A parabolic quantum dot with Rashba coupling in a magnetic field

An electron in the continuum plane has H = ½π² + 18r² + 2(σ_xπ_y − σ_yπ_x) − 0.25σ_z, with π = p + 1.75(−y, x) for a field B = 3.5, Pauli matrices σ and ħ = m = e = 1. Enclose E, the lowest level with J = L_z + σ_z/2 = 1/2.

Bounds, including intermediate ones, are rounded outwards (lower ones down, upper ones up). Relative gaps and percentages come from the printed numbers.

The Fock–Darwin frequencies are Ω = √(36 + 3.0625) = 6.25 and Ω ± B/2 = 8 and 4.5. With n₊ and n₋ circular quanta, L_z = n₊ − n₋ and the energy is 6.25 + 8n₊ + 4.5n₋ − 0.25σ_z. The coupling raises n₊ while turning ↑ to ↓, with the squared element (2·8)²(n₊ + 1)/6.25 = 40.96(n₊ + 1), and raises n₋ while turning ↓ to ↑, with 12.96(n₋ + 1). The sector is a chain with energies aᵢ and bonds bᵢ from i to i + 1:
i | n₊, n₋, spin | aᵢ | bᵢ²
0 | 0, 0, ↑ | 6 | 40.96
1 | 1, 0, ↓ | 14.5 | 12.96
2 | 1, 1, ↑ | 18.5 | 81.92
3 | 2, 1, ↓ | 27 | 25.92
4 | 2, 2, ↑ | 31 | 122.88
5 | 3, 2, ↓ | 39.5 | 38.88
6 | 3, 3, ↑ | 43.5 | 163.84
7 | 4, 3, ↓ | 52 | 51.84

Read as a gauge field, the coupling costs 4, and the diamagnetic inequality gives H ≥ 6 − 4 − 0.25 = 1.75. Completing a square on each mode instead leaves 6.25 − 0.25 − 5.12 for ↑ and 6.25 + 0.25 − 2.88 for ↓, so H ≥ 0.88.

Cutting the chain gives upper bounds. For lower bounds, Cauchy–Schwarz trades each bond b of the tail for shifts −w and −b²/w of its two sites. If the tail then stays above ε, there are at most as many levels below ε as negative pivots dᵢ = aᵢ − ε − bᵢ²/dᵢ₊₁.

Keep 3 sites, with w alternating between 3.5 and 1.1 from b₂ on. Site 3 becomes 27 − 1.1 − 81.92/3.5 ≥ 2.494, and site 4 becomes 31 − 3.5 − 25.92/1.1 ≥ 3.936. Every two sites these rise by 0.80 and 0.72. At ε = 2.326:
  d₂ = 16.174 − 3.5 ≈ 12.674
  d₁ = 12.174 − 12.96/12.674 ≈ 11.15143
  d₀ = 3.674 − 40.96/11.15143 ≈ 0.00093
With no negative pivots, E ≥ 2.326. The plain cut at ε = 2.381 has
  d₂ = 16.119
  d₁ = 12.119 − 12.96/16.119 ≈ 11.31498
  d₀ = 3.619 − 40.96/11.31498 ≈ −0.00098
With one negative pivot, E ≤ 2.381.

Keep 6 sites, with w alternating between 1.1 and 3.4 from b₅ on. Site 6 becomes 43.5 − 3.4 − 38.88/1.1 ≥ 4.754545, and site 7 becomes 52 − 1.1 − 163.84/3.4 ≥ 2.711764. Every two sites these rise by 0.72 and 0.45. At ε = 2.327383:
  d₅ = 37.172617 − 1.1 ≈ 36.072617
  d₄ = 28.672617 − 122.88/36.072617 ≈ 25.26615497
  d₃ = 24.672617 − 25.92/25.26615497 ≈ 23.646738704
  d₂ = 16.172617 − 81.92/23.646738704 ≈ 12.708291495
  d₁ = 12.172617 − 12.96/12.708291495 ≈ 11.152810364
  d₀ = 3.672617 − 40.96/11.152810364 ≈ 0.000000084
With no negative pivots, E ≥ 2.327383. The plain cut at ε = 2.327395 has
  d₅ = 37.172605
  d₄ = 28.672605 − 122.88/37.1726 ≈ 25.36694
  d₃ = 24.672605 − 25.92/25.36694 ≈ 23.650803
  d₂ = 16.172605 − 81.92/23.650803 ≈ 12.7088748
  d₁ = 12.172605 − 12.96/12.7088748 ≈ 11.15284517
  d₀ = 3.672605 − 40.96/11.15284517 ≈ −0.00000045
With one negative pivot, E ≤ 2.327395.

In exact arithmetic, with gaps relative to the oscillator energy 6.25:
sites | first w | lower | upper | relative gap | seconds
1 | 3.7 | 2.2 | 6.1 | 0.62 | 0.03
2 | 1.1 | 2.30 | 2.57 | 0.043 | 0.04
3 | 3.5 | 2.326 | 2.381 | 0.0088 | 0.04
4 | 1.1 | 2.3271 | 2.3302 | 5.0e-4 | 0.04
5 | 3.5 | 2.32737 | 2.32773 | 5.8e-5 | 0.04
6 | 1.1 | 2.327383 | 2.327395 | 1.9e-6 | 0.04
8 | 1.1 | 2.327383839 | 2.327383862 | 3.7e-9 | 0.05

The eigenstate's weights on sites 0 to 5 are about 0.7354, 0.2422, 0.0194, 0.0028, 1.2e-4 and 1.1e-5 (uncertified). They give ⟨σ_z⟩ ≈ 0.510. Second-order perturbation theory from site 0 gives 6 − 40.96/8.5 ≈ 1.181, which is below the best lower bound by 18% of 6.25.

The lowest level at six values of J:
J | without the coupling | lower | upper
3/2 | 14 | 7.97194 | 7.97195
1/2 | 6 | 2.32738 | 2.32739
−1/2 | 6.5 | 3.40018 | 3.40019
−3/2 | 11 | 6.49239 | 6.49240
−5/2 | 15.5 | 9.89924 | 9.89925
−7/2 | 20 | 13.47123 | 13.47124
Of these, J = 1/2 is the lowest. Any other J has n₊ ≥ 2 or n₋ ≥ 4, so its quanta carry at least 16. Completing squares with a share 0.55 of that energy absorbs the coupling, and leaves at least 6.25 + 0.45·16 + min(−0.25 − 5.12/0.55, 0.25 − 2.88/0.55) ≥ 3.890, so J = 1/2 is the ground state.